The scattering length of the potential (1 + 5r)/(1 + r)⁸ in the s wave, bounded by its Born series

In the continuum in three dimensions, H = −∇² + g v(r) (ħ = 1, mass ½), with v(r) = (1 + 5r)/(1 + r)⁸. At zero energy and ℓ = 0 the radial function R approaches 1 − a/r. How tightly do N Born terms confine a at g = 120 and g = −19, and what changes with v multiplied by 1/(1 + r)²?

Bounds are rounded outwards (lower ones down, upper ones up), as is the limit on the eigenvalues x, but coefficients in formulas go to the nearest. Percentages, except shares of μ, come from the printed numbers.

Expand r R = Σ(−g)ⁿfₙ from the free solution f₀ = y − 1, where y = 1 + r. Later orders are bounded and solve −fₙ₊₁″ = v fₙ with fₙ₊₁(0) = 0. Then a = m₀g − m₁g² + m₂g³ − …, with mₙ = fₙ₊₁(∞).

v f₀ = 5/y⁶ − 9/y⁷ + 4/y⁸
f₁ = 19/420 − 1/(4y⁴) + 3/(10y⁵) − 2/(21y⁶)
m₀ = 19/420 ≈ 0.04523810
v f₁ = 19/(84y⁷) − 19/(105y⁸) − 5/(4y¹¹) + 5/(2y¹²) − 176/(105y¹³) + 8/(21y¹⁴)
f₂ = 2287/1261260 − 19/(2520y⁵) + 19/(4410y⁶) + 1/(72y⁹) − 1/(44y¹⁰) + 4/(315y¹¹) − 2/(819y¹²)
m₁ = 2287/1261260 ≈ 0.001813266
m₂ ≈ 0.00008404636, m₃ ≈ 3.976041×10⁻⁶, m₄ ≈ 1.887993×10⁻⁷, m₅ ≈ 8.971579×10⁻⁹, m₆ ≈ 4.263854×10⁻¹⁰

These are moments of a positive measure μ on the eigenvalues x of the Birman–Schwinger kernel K = √v (−∇²)⁻¹ √v, and a = ∫ g dμ/(1 + gx). Here Tr K = 1/14 ≈ 0.071429 and Tr K² = 601/252252 ≈ 0.0023825, which exceeds each x², so 0 < x < 1/20. For g > −20, Jensen's inequality for dμ shows that (19g/420)/(1 + 2287g/57057) is below a for repulsion and above it for attraction. For x dμ it gives a ≤ 19g/420 − (2287g²/1261260)/(1 + 0.0463508g). For (1 − 20x)dμ, whose mean is (m₁ − 20m₂)/(m₀ − 20m₁) ≈ 0.0147489, it gives a ≥ 0.0127270g/(1 + 0.0147489g) + 0.0325111g/(1 + g/20). With m₀m₂ − m₁² ≈ 5.1416×10⁻⁷, m₀m₃ − m₁m₂ ≈ 2.7470×10⁻⁸ and m₁m₃ − m₂² ≈ 1.4583×10⁻¹⁰, the two-point Gauss rule sharpens the first formula to (19g/420 + 0.000603663g²)/(1 + 0.0534268g + 0.000283627g²). Decimals are shown rounded, while these formulas, the Born sums and the bounds use unrounded ones. The tables use such rules for N moments, fixing nodes at the ends of the range as needed (Radau, Lobatto), and gaps are relative to a as found by direct integration.

At g = 120 the series diverges, its radius being below m₀/m₁ ≈ 24.95:
N | Born sum | lower | upper | gap
1 | 5.429 | 0.77 | 5.43 | 371%
2 | −20.68 | 0.93 | 1.70 | 61%
3 | 124.5 | 1.10 | 1.45 | 28%
4 | −699.9 | 1.228 | 1.38 | 12%
5 | 3998 | 1.234 | 1.2620 | 2.2%
6 | −22790 | 1.25446 | 1.2606 | 0.49%
7 | 130000 | 1.25460 | 1.25534 | 0.059%
Direct integration (uncertified) gives 1.25523, so the upper bound has 82% of the slack at N = 4.

At g = −19 the sector has no bound state, since 19 < 20:
N | Born sum | lower | upper | gap
1 | −0.8595 | −17.20 | −0.85 | 220%
2 | −1.514 | −13.96 | −3.60 | 139%
3 | −2.091 | −12.70 | −6.34 | 86%
4 | −2.609 | −11.36 | −7.351 | 54%
5 | −3.076 | −8.44 | −7.4242 | 14%
6 | −3.498 | −7.507 | −7.42871 | 1.1%
7 | −3.879 | −7.4313 | −7.4288466 | 0.033%
Direct integration (uncertified) gives −7.4288507, so the four-term sum misses by 65% and the Gauss rule by 1.0%.

With v multiplied by 1/(1 + r)²:
v f₀ = 5/y⁸ − 9/y⁹ + 4/y¹⁰
f₁ = 1/72 − 5/(42y⁶) + 9/(56y⁷) − 1/(18y⁸)
m₀ = 1/72 ≈ 0.01388889
v f₁ = 5/(72y⁹) − 1/(18y¹⁰) − 25/(42y¹⁵) + 215/(168y¹⁶) − 58/(63y¹⁷) + 2/(9y¹⁸)
f₂ = 10949/40098240 − 5/(4032y⁷) + 1/(1296y⁸) + 25/(7644y¹³) − 43/(7056y¹⁴) + 29/(7560y¹⁵) − 1/(1224y¹⁶)
m₁ = 10949/40098240 ≈ 0.0002730544
m₂ ≈ 6.074591×10⁻⁶, m₃ ≈ 1.375160×10⁻⁷
Now Tr K = 17/504 ≈ 0.033730 and Tr K² = 335/616896 ≈ 0.00054304, so 0 < x < 1/42. For g > −42, 0.00351300g/(1 + 0.00740375g) + 0.0103759g/(1 + g/42) ≤ a ≤ g/72 − 0.000273054g²/(1 + 0.0222468g). At g = 120 that is 0.546 ≤ a ≤ 0.596, around the integrated 0.5706, a gap of 8.8% instead of 28%. The Gauss rule (g/72 + 0.0000826400g²)/(1 + 0.0256100g + 0.0000661198g²) gives a ≥ 0.5684. Numerically, the largest x is 1/44.00 instead of 1/21.04, and its share of μ 84% instead of 82%.